Where Temple's bound loses for ¹Σ⁺, ³Σ⁺ and ³Π in NeB¹³⁺ at R = 0.4 bohr

Two electrons move in the continuum around fixed nuclei: Ne and B are a distance R apart, where R = 0.4. In atomic units Ĥ = h₁ + h₂ + 1/r₁₂, with h = −∇²/2 − 10/r_Ne − 5/r_B. Energies omit the nuclear repulsion, 50/0.4 = 125. The point group is C∞v, of whose rotations about the z axis only multiples of 45° are used to sort the states. In each of the sectors ¹Σ⁺ (totally symmetric), ³Σ⁺ and ³Π (transforming like x), the levels are E₀ ≤ E₁ ≤ …, with each multiplet counted once. How is a trial function's residual spread over kinetic energy, and what does weighting it gain?

Bounds are rounded outwards (lower ones and ρ down, upper ones up), and gaps and percentages come from the printed numbers. Gaps, w and w·m are rounded up, and shares of ‖r‖² down.

Certified lower bounds on the levels of h include −62.815 (1σ), −33.634 (2σ), −22.492 (1π), −19.679 (3σ), −14.283 (4σ), −12.816 (2π) and −10.781 (3π). Their sums bound the levels of Ĥ, as the repulsion is positive. Bazley's projection, 1/r₁₂ ≥ (Q r₁₂ Q)⁻¹ with Q spanned by the pairs of 36 orbitals, restores part of it:

sector | some low configurations without repulsion | Bazley's E₀ ≥ | Bazley's E₁ ≥
¹Σ⁺ | (1σ)² −125.630, 1σ 2σ −96.449, 1σ 3σ −82.494 | −120.274 | −93.598
³Σ⁺ | 1σ 2σ −96.449, 1σ 3σ −82.494, 1σ 4σ −77.098 | −94.058 | −80.439
³Π | 1σ 1π −85.307, 1σ 2π −75.631, 1σ 3π −73.596 | −82.916 | −74.082

For a normalized ψ of K symmetrized correlated Gaussians, λ = ⟨Ĥ⟩ is an upper bound and r = (Ĥ − λ)ψ is the residual. If λ < ρ ≤ E₁, then (Ĥ − E₀)(Ĥ − ρ) ≥ 0, which gives Temple's E₀ ≥ λ − ‖r‖²/(ρ − λ). Even with half its kinetic energy, h is certified to stay above −117. So with T the electrons' kinetic energy and any s > 0, Ĥ + c ≥ (T + s)/2 for c = 234 + s/2. Dividing the product by Ĥ + c discounts the residual's short wavelengths, and gives the weighted bound E₀ ≥ λ − μ(ρ + c)/(ρ − λ) for a certified μ ≥ 2⟨r|(T + s)⁻¹|r⟩. Both norms are rounded up far enough to cover the rounding of λ.

Both norms come from m(t) = ⟨r|exp(−tT)|r⟩, in which kinetic energies above about 1/t are damped: ‖r‖² = m(0), and μ must be at least 2∫exp(−st)m(t)dt over t > 0. That integrand is convex, so trapezoids overestimate it, and any μ ≥ Σ w·m will do. The weight w is exp(−st) times the lengths of the intervals beside t, with 2/s for the unbounded one. Each sector's first table has m for several bases, and that sum for the largest, all rounded up. Its second compares some smaller bases' gaps with their error, estimated by the height δ of their λ above the best one.

¹Σ⁺ has ρ = −93.6, s = 50 and c = 259:

t | m, K = 8 | m, K = 32 | m, K = 128 | w | w·m
0 | 1640 | 285 | 52.4 | 5.00×10⁻⁸ | 2.62×10⁻⁶
5×10⁻⁸ | not computed | not computed | 3.62 | 2.00×10⁻⁷ | 7.24×10⁻⁷
2×10⁻⁷ | not computed | not computed | 1.14 | 9.50×10⁻⁷ | 1.09×10⁻⁶
1×10⁻⁶ | not computed | 43.2 | 0.355 | 4.80×10⁻⁶ | 1.71×10⁻⁶
5×10⁻⁶ | not computed | 18.3 | 0.0992 | 1.90×10⁻⁵ | 1.89×10⁻⁶
2×10⁻⁵ | 360 | 8.14 | 0.0321 | 9.50×10⁻⁵ | 3.05×10⁻⁶
0.0001 | 123 | 2.45 | 0.00866 | 0.000478 | 4.14×10⁻⁶
0.0005 | 37.9 | 0.573 | 0.00233 | 0.00186 | 4.34×10⁻⁶
0.002 | 9.78 | 0.156 | 0.000555 | 0.00860 | 4.78×10⁻⁶
0.01 | 1.27 | 0.0185 | 5.99×10⁻⁵ | 0.0292 | 1.75×10⁻⁶

The sum is at most 2.61×10⁻⁵. With μ = 2.61×10⁻⁵ and λ = −119.617943 the gap is 2.61×10⁻⁵·165.4/26.017943 ≤ 0.000166, against Temple's 52.4/26.017943 ≤ 2.02. So E₀ ∈ [−119.618109, −119.617943].

K | λ | δ | ‖r‖² | μ | Temple gap/δ | weighted gap/δ
2 | −117.222 | 2.40 | 5040 | 4.91 | 89 | 14
4 | −118.867 | 0.751 | 3420 | 1.43 | 180 | 12
8 | −119.481 | 0.137 | 1640 | 0.319 | 463 | 15
16 | −119.596 | 0.0219 | 765 | 0.0504 | 1344 | 15
32 | −119.6156 | 0.00234 | 285 | 0.00574 | 4682 | 16

³Σ⁺ has ρ = −80.44, s = 50 and c = 259:

t | m, K = 16 | m, K = 64 | m, K = 256 | w | w·m
0 | 1060 | 162 | 36.6 | 5.00×10⁻⁸ | 1.83×10⁻⁶
5×10⁻⁸ | not computed | not computed | 3.34 | 2.00×10⁻⁷ | 6.68×10⁻⁷
2×10⁻⁷ | not computed | not computed | 0.795 | 9.50×10⁻⁷ | 7.56×10⁻⁷
1×10⁻⁶ | not computed | 20.3 | 0.167 | 4.80×10⁻⁶ | 8.02×10⁻⁷
5×10⁻⁶ | not computed | 6.26 | 0.0449 | 1.90×10⁻⁵ | 8.54×10⁻⁷
2×10⁻⁵ | 253 | 2.19 | 0.0174 | 9.50×10⁻⁵ | 1.66×10⁻⁶
0.0001 | 82.2 | 0.688 | 0.00652 | 0.000478 | 3.12×10⁻⁶
0.0005 | 21.0 | 0.179 | 0.00221 | 0.00186 | 4.12×10⁻⁶
0.002 | 5.06 | 0.0416 | 0.000587 | 0.00860 | 5.05×10⁻⁶
0.01 | 0.663 | 0.00464 | 5.77×10⁻⁵ | 0.0292 | 1.69×10⁻⁶

The sum is at most 2.06×10⁻⁵. With μ = 2.06×10⁻⁵ and λ = −93.953071 the gap is 2.06×10⁻⁵·178.56/13.513071 ≤ 0.000273, against Temple's 36.6/13.513071 ≤ 2.71. So E₀ ∈ [−93.953344, −93.953071].

K | λ | δ | ‖r‖² | μ | Temple gap/δ | weighted gap/δ
1 | −84.361 | 9.59 | 3510 | 15.3 | 93 | 73
2 | −90.498 | 3.46 | 3360 | 5.46 | 97 | 28
4 | −92.718 | 1.24 | 2390 | 1.84 | 157 | 22
8 | −93.511 | 0.442 | 1750 | 0.782 | 303 | 24
16 | −93.873 | 0.0801 | 1060 | 0.188 | 985 | 31

³Π has ρ = −74.09, s = 50 and c = 259 (its Gaussians also reach ³Φ, which Bazley's bound puts above −68.854):

t | m, K = 16 | m, K = 64 | m, K = 256 | w | w·m
0 | 670 | 103 | 42.5 | 2.00×10⁻⁷ | 8.50×10⁻⁶
2×10⁻⁷ | not computed | not computed | 1.30 | 1.00×10⁻⁶ | 1.30×10⁻⁶
1×10⁻⁶ | not computed | 8.17 | 0.350 | 4.80×10⁻⁶ | 1.68×10⁻⁶
5×10⁻⁶ | 229 | 3.03 | 0.119 | 1.90×10⁻⁵ | 2.27×10⁻⁶
2×10⁻⁵ | 75.5 | 1.05 | 0.0549 | 9.50×10⁻⁵ | 5.22×10⁻⁶
0.0001 | 19.2 | 0.324 | 0.0228 | 0.000478 | 1.09×10⁻⁵
0.0005 | 6.00 | 0.106 | 0.00829 | 0.00186 | 1.55×10⁻⁵
0.002 | 1.91 | 0.0348 | 0.00276 | 0.00860 | 2.38×10⁻⁵
0.01 | 0.369 | 0.00568 | 0.000394 | 0.0292 | 1.16×10⁻⁵

The sum is at most 8.08×10⁻⁵. With μ = 8.08×10⁻⁵ and λ = −82.84266 the gap is 8.08×10⁻⁵·184.91/8.75266 ≤ 0.00171, against Temple's 42.5/8.75266 ≤ 4.86. So E₀ ∈ [−82.84437, −82.84266].

K | λ | δ | ‖r‖² | μ | Temple gap/δ | weighted gap/δ
1 | −74.765 | 8.08 | 2770 | 12.6 | 508 | 427
2 | −80.582 | 2.26 | 2780 | 3.65 | 189 | 46
4 | −82.158 | 0.685 | 2010 | 1.16 | 364 | 39
8 | −82.652 | 0.191 | 1210 | 0.328 | 740 | 37
16 | −82.813 | 0.0297 | 670 | 0.0625 | 2586 | 45

At most 2.72 m(t) of ‖r‖² can lie at kinetic energies T < 1/t, so the rest lies higher. That share is shown for the largest basis, using a lower bound on its ‖r‖². The table also gives the factors by which the error and the two norms fall as K grows, and the enclosure's width relative to the ionization energy (the ion's ground energy, from a separate trial function, less this level's upper bound: −62.805 + 119.617 = 56.812 for ¹Σ⁺, −62.805 + 93.953 = 31.148 for ³Σ⁺, −62.805 + 82.842 = 20.037 for ³Π).

sector | share of ‖r‖² | K | δ falls by | μ by | ‖r‖² by | width | seconds for the largest basis
¹Σ⁺ | 1 − 2.72·3.62/52.3 ≥ 81% at T > 20000000 | 8 → 32 | 59 | 56 | 5.8 | 0.00029% | 12
³Σ⁺ | 1 − 2.72·3.34/36.5 ≥ 75% at T > 20000000 | 4 → 16 | 15 | 9.8 | 2.3 | 0.00088% | 37
³Π | 1 − 2.72·1.30/42.3 ≥ 91% at T > 5000000 | 4 → 16 | 23 | 19 | 3.0 | 0.0085% | 49